Ground-state phase diagram of the Blume–Capel model on the hyperkagome lattice

The infinite hyperkagome lattice has sites (1,−1,−1), (2,0,−1), (−1,1,−1), (1,0,0), (0,1,0), (−1,2,0), (−1,−1,1), (0,0,1), (2,2,1), (0,−1,2), (2,1,2), (1,2,2), repeated with periods (4,0,0), (0,4,0) and (0,0,4), with metric R² = x² + y² + z². Each site has a spin S = 0 or ±1, and H = Σ J SᵢSⱼ + Σ D Sᵢ², counting each pair once, with couplings labelled by symmetry class.

class | R² | example | pairs per site
1 | 2 | (1,0,0) to (0,1,0) | 2
2 | 6 | (2,0,−1) to (0,1,0) | 2

Bound the ground-state energy per site, E₀, for all real J₁, J₂ and D.

With spatial averages Q = ⟨S²⟩ and C = ⟨SᵢSⱼ⟩, the energy per site is E = DQ + 2J₁C₁ + 2J₂C₂. An inequality that holds in every state of a small cluster can be averaged over all the cluster's symmetry images. That makes it a linear constraint on these moments in any configuration, periodic or not. Below, a, b, c, … are the values on a cluster's sites, in order, and brackets give the classes of their pairs.

On the pair a (2,0,−1), b (0,1,0) [in class 2], the integer N = a−b has ⟨N⟩ = 0 and ⟨N²⟩ = 2Q − 2C₂, so N(N−1) ≥ 0 gives L₁ = Q − C₂ ≥ 0.
On the triangle a (2,0,−1), b (1,0,0), c (0,1,0) [ab, bc in class 1; ac in 2], a² + c² − ab + 2ac − bc ≥ 0 in all 3³ states, so L₂ = Q − C₁ + C₂ ≥ 0.
On the sites of L₂, a² + c² + ab + 2ac + bc ≥ 0 in all 3³ states, so L₃ = Q + C₁ + C₂ ≥ 0.
On (1,0,0), (0,1,0), (0,0,1) [all pairs in class 1], a² + b² + c² + 2ab + 2ac + 2bc ≥ 0 in all 3³ states, so L₄ = Q + 2C₁ ≥ 0.
On the sites of L₂, −ab + ac − bc ≥ −1 in all 3³ states, so L₅ = 1 − 2C₁ + C₂ ≥ 0.
On the sites of L₂, ab + ac + bc ≥ −1 in all 3³ states, so L₆ = 1 + 2C₁ + C₂ ≥ 0.
On the sites of L₄, ab + ac + bc ≥ −1 in all 3³ states, so L₇ = 1 + 3C₁ ≥ 0.
On the sites of L₂, a² + b² − 2ab + ac − bc ≥ 0 in all 3³ states, so L₈ = 2Q − 3C₁ + C₂ ≥ 0.

These, with the obvious 1 − Q ≥ 0, enclose a polytope with 8 vertices. As E is linear, its least value at a vertex bounds E₀ from below.

vertex | k with Lₖ = 0 | Q | C₁ | C₂ | E
I | 1, 5, 8 | 1 | 1 | 1 | 2J₁ + 2J₂ + D
II | 2, 3, 5, 6 | 1 | 0 | −1 | D − 2J₂
III | 1, 7 | 1 | −1/3 | 1 | (6J₂ + 3D − 2J₁)/3
IV | 6, 7 | 1 | −1/3 | −1/3 | (3D − 2J₁ − 2J₂)/3
V | 1, 4, 7 | 2/3 | −1/3 | 2/3 | (4J₂ + 2D − 2J₁)/3
VI | 1, 2, 3, 4, 8 | 0 | 0 | 0 | 0
VII | 2, 5, 8 | 2/3 | 1/3 | −1/3 | (2J₁ − 2J₂ + 2D)/3
VIII | 3, 4, 6, 7 | 2/3 | −1/3 | −1/3 | (2D − 2J₁ − 2J₂)/3

Periodic structures realize these:
I: S = −1 everywhere.
II: S = −1 at (0,1,0), (0,0,1), (2,1,2), (1,2,2), (0,3,2), (3,1,3); otherwise S = +1, with periods (4,0,0), (0,4,0), (0,0,4) (12-site cell).
III: S = +1 where 2x + z ≡ 0, 3 mod 4; otherwise S = −1 (12-site cell).
IV: S = −1 where z ≡ 1 mod 2; otherwise S = +1 (12-site cell).
V: S = −1 at (1,0,0), (2,2,1), (0,3,2), (3,1,3); S = +1 at (0,1,0), (3,3,1), (1,2,2), (2,0,3); otherwise S = 0, with periods (4,0,0), (0,4,0), (0,0,4) (12-site cell).
VI: S = 0 everywhere.

No structure was found for VII or VIII, so the bounds do not meet everywhere. At D = 1, J₁ = 2, J₂ = 1, for example, VIII and II give −4/3 ≤ E₀ ≤ −1, a gap of 4.2% of the range of the realized vertices' energies, −1 to 7. A realized vertex is a ground state wherever no adjacent vertex (in brackets) is lower:
I: J₁ + 2J₂ ≤ 0 (II), J₁ ≤ 0 (III), 2J₁ + 2J₂ + D ≤ 0 (VI), 4J₁ + 8J₂ + D ≤ 0 (VII).
II: J₁ + 2J₂ ≥ 0 (I), 2J₂ ≥ J₁ (IV), 2J₂ ≥ D (VI), 2J₁ + 4J₂ ≥ D (VII), 4J₂ ≥ 2J₁ + D (VIII).
III: J₁ ≥ 0 (I), J₂ ≤ 0 (IV), 2J₂ + D ≤ 0 (V).
IV: J₁ ≥ 2J₂ (II), J₂ ≥ 0 (III), D ≤ 0 (VIII).
V: 2J₂ + D ≥ 0 (III), J₁ ≥ 2J₂ + D (VI), J₂ ≤ 0 (VIII).
VI: 2J₁ + 2J₂ + D ≥ 0 (I), D ≥ 2J₂ (II), 2J₂ + D ≥ J₁ (V), J₁ + D ≥ J₂ (VII), D ≥ J₁ + J₂ (VIII).

The last table starts from the box in which each moment has its own range, and admits the Lₖ by cluster size. It counts the region's vertices and those that a structure realizes. The searches whose results were kept took 0.07 s, with candidate clusters and inequalities already listed.

inequalities | vertices | realized | relative volume
none | 8 | 1 | 6.29
up to 2 sites | 8 | 1 | 4.72
up to 3 sites | 8 | 6 | 1.00